Eleven quantum particles joined as a zigzag strip of nine triangles: bounds from springs

Eleven distinguishable particles of mass 1, except that numbers 4 and 8 have mass 2, move in the two-dimensional continuum at zero total momentum. They are bonded along 1–2, 1–3, 2–3, 2–4, 3–4, 3–5, 4–5, 4–6, 5–6, 5–7, 6–7, 6–8, 7–8, 7–9, 8–9, 8–10, 9–10, 9–11, 10–11, and H = Σpᵢ²/2mᵢ + Σ_bonds v(r), with ħ = 1. Bound the ground-state energy E for v = √r and v = r⁴.

Bounds are rounded outwards (lower ones down, upper ones up), and the constants in their formulas in the safe direction. Percentages come from the printed numbers.

If the kinetic energy is at least Σap², with each p conjugate to its bond, then E is at least the sum of the lowest levels e(a) of ap² + v. The naive split divides each particle's 1/2m equally among its bonds. Any springs kr²/2 on the bonds give a split that wastes nothing: if their ground state has ⟨r²⟩ = D on a bond, then a = kD²/2 and p = Σₗ⟨rₗ·r⟩pₗ/⟨r²⟩ (optimized Hall–Post). In the tables D, a and e are rounded down in turn, and sums count each bond of a row. For k = 1 the normal modes' z = ω² solve (2z⁵ − 32z⁴ + 187z³ − 480z² + 495z − 123)(2z⁵ − 36z⁴ + 249z³ − 820z² + 1267z − 715) = 0, and are 0.355, 1.32, 1.90, 2.90, 3.77, 3.79, 4.17, 4.49, 5.52, 5.79, so Σω = ΣD ≈ 17.63.
bonds | naive a | D | a
1–2, 10–11 | 1/4 + 1/6 = 5/12 | 1.09669 | 0.60136
1–3, 9–11 | 1/4 + 1/8 = 3/8 | 1.07086 | 0.57337
2–3, 9–10 | 1/6 + 1/8 = 7/24 | 0.96099 | 0.46175
2–4, 8–10 | 1/6 + 1/16 = 11/48 | 0.88243 | 0.38934
3–4, 8–9 | 1/8 + 1/16 = 3/16 | 0.79689 | 0.31751
3–5, 7–9 | 1/8 + 1/8 = 1/4 | 0.97620 | 0.47648
4–5, 7–8 | 1/16 + 1/8 = 3/16 | 0.79201 | 0.31363
4–6, 6–8 | 1/16 + 1/8 = 3/16 | 0.83604 | 0.34948
5–6, 6–7 | 1/8 + 1/8 = 1/4 | 0.91924 | 0.42250
5–7 | 1/8 + 1/8 = 1/4 | 0.96624 | 0.46680

For v = √r, scaling gives e(a) ≥ 1.51575 a^(1/5). The best springs obey k ∝ 1/D^(3/4), solved by iteration (0.1 s) and rounded.
bond | naive e | e at k = 1 | tuned k | D | a | e
1–2 (×2) | 1.272 | 1.36916 | 0.72 | 1.26677 | 0.57769 | 1.35820
1–3 (×2) | 1.245 | 1.35617 | 0.74 | 1.22832 | 0.55824 | 1.34893
2–3 (×2) | 1.184 | 1.29870 | 0.83 | 1.05367 | 0.46074 | 1.29813
2–4 (×2) | 1.128 | 1.25514 | 0.9 | 0.94082 | 0.39831 | 1.26087
3–4 (×2) | 1.084 | 1.20497 | 0.99 | 0.83242 | 0.34299 | 1.22372
3–5 (×2) | 1.148 | 1.30688 | 0.83 | 1.04363 | 0.45200 | 1.29316
4–5 (×2) | 1.084 | 1.20201 | 1 | 0.81834 | 0.33484 | 1.21785
4–6 (×2) | 1.084 | 1.22832 | 0.96 | 0.86241 | 0.35700 | 1.23356
5–6 (×2) | 1.148 | 1.27583 | 0.88 | 0.96984 | 0.41385 | 1.27056
5–7 | 1.148 | 1.30152 | 0.84 | 1.03456 | 0.44953 | 1.29175
Summing over bonds gives E ≥ 21.902 (naive), 24.29588 (k = 1) and 24.30171 (tuned k). Parabolas α + 0.419 kr²/2 that touch v lie above it, so envelope theory gives Σα + Σω ≤ 15.872 + 16.334 × √0.419, and E ≤ 26.446. A Gaussian with variances sD has ⟨H⟩ ≤ 4.0835/s + 20.457 s^(1/4), so E ≤ 24.446 at s = 0.835. Write it as exp(−ρ²/4s). Any function of this hyperradius ρ sees at most −0.81670∇² + 9.7654 √ρ in 20 dimensions, the operator that reproduces those terms, so E ≤ 24.426.
Thus 24.30171 ≤ E ≤ 24.426. Relative to the best upper bound, the three splits fall short by 10%, 0.53% and 0.51%, and the envelope misses by 8.3%. Tuning the springs closes 4% of the gap left at k = 1.

For v = r⁴, scaling gives e(a) ≥ 2.34482 a^(2/3). The best springs obey k ∝ D, solved by iteration (0.1 s) and rounded.
bond | naive e | e at k = 1 | tuned k | D | a | e
1–2 (×2) | 1.308 | 1.67057 | 1 | 1.11177 | 0.61801 | 1.70126
1–3 (×2) | 1.219 | 1.61832 | 0.98 | 1.09138 | 0.58364 | 1.63759
2–3 (×2) | 1.031 | 1.40081 | 0.91 | 1.00821 | 0.46250 | 1.40233
2–4 (×2) | 0.878 | 1.25024 | 0.85 | 0.94899 | 0.38274 | 1.23607
3–4 (×2) | 0.768 | 1.09130 | 0.78 | 0.86939 | 0.29477 | 1.03856
3–5 (×2) | 0.930 | 1.43044 | 0.93 | 1.03711 | 0.50015 | 1.47743
4–5 (×2) | 0.768 | 1.08240 | 0.78 | 0.86790 | 0.29376 | 1.03618
4–6 (×2) | 0.768 | 1.16338 | 0.82 | 0.91535 | 0.34352 | 1.15012
5–6 (×2) | 0.930 | 1.32026 | 0.89 | 0.98450 | 0.43131 | 1.33855
5–7 | 0.930 | 1.41100 | 0.92 | 1.02263 | 0.48105 | 1.43958
Summing over bonds gives E ≥ 18.130 (naive), 25.46644 (k = 1) and 25.47576 (tuned k). Parabolas α + 2.71 kr²/2 that touch v lie below it, so envelope theory gives Σα + Σω ≥ −6.868 + 16.644 × √2.71, and E ≥ 20.531. A Gaussian with variances sD has ⟨H⟩ ≤ 4.1612/s + 148.15 s², so E ≤ 25.872 at s = 0.241. Functions of its hyperradius see at most −0.83224∇² + 0.33671 ρ⁴ in 20 dimensions, so E ≤ 25.794.
Thus 25.47576 ≤ E ≤ 25.794. Relative to the best upper bound, the three splits fall short by 30%, 1.3% and 1.2%, and the envelope misses by 20%. Tuning the springs closes 3% of the gap left at k = 1.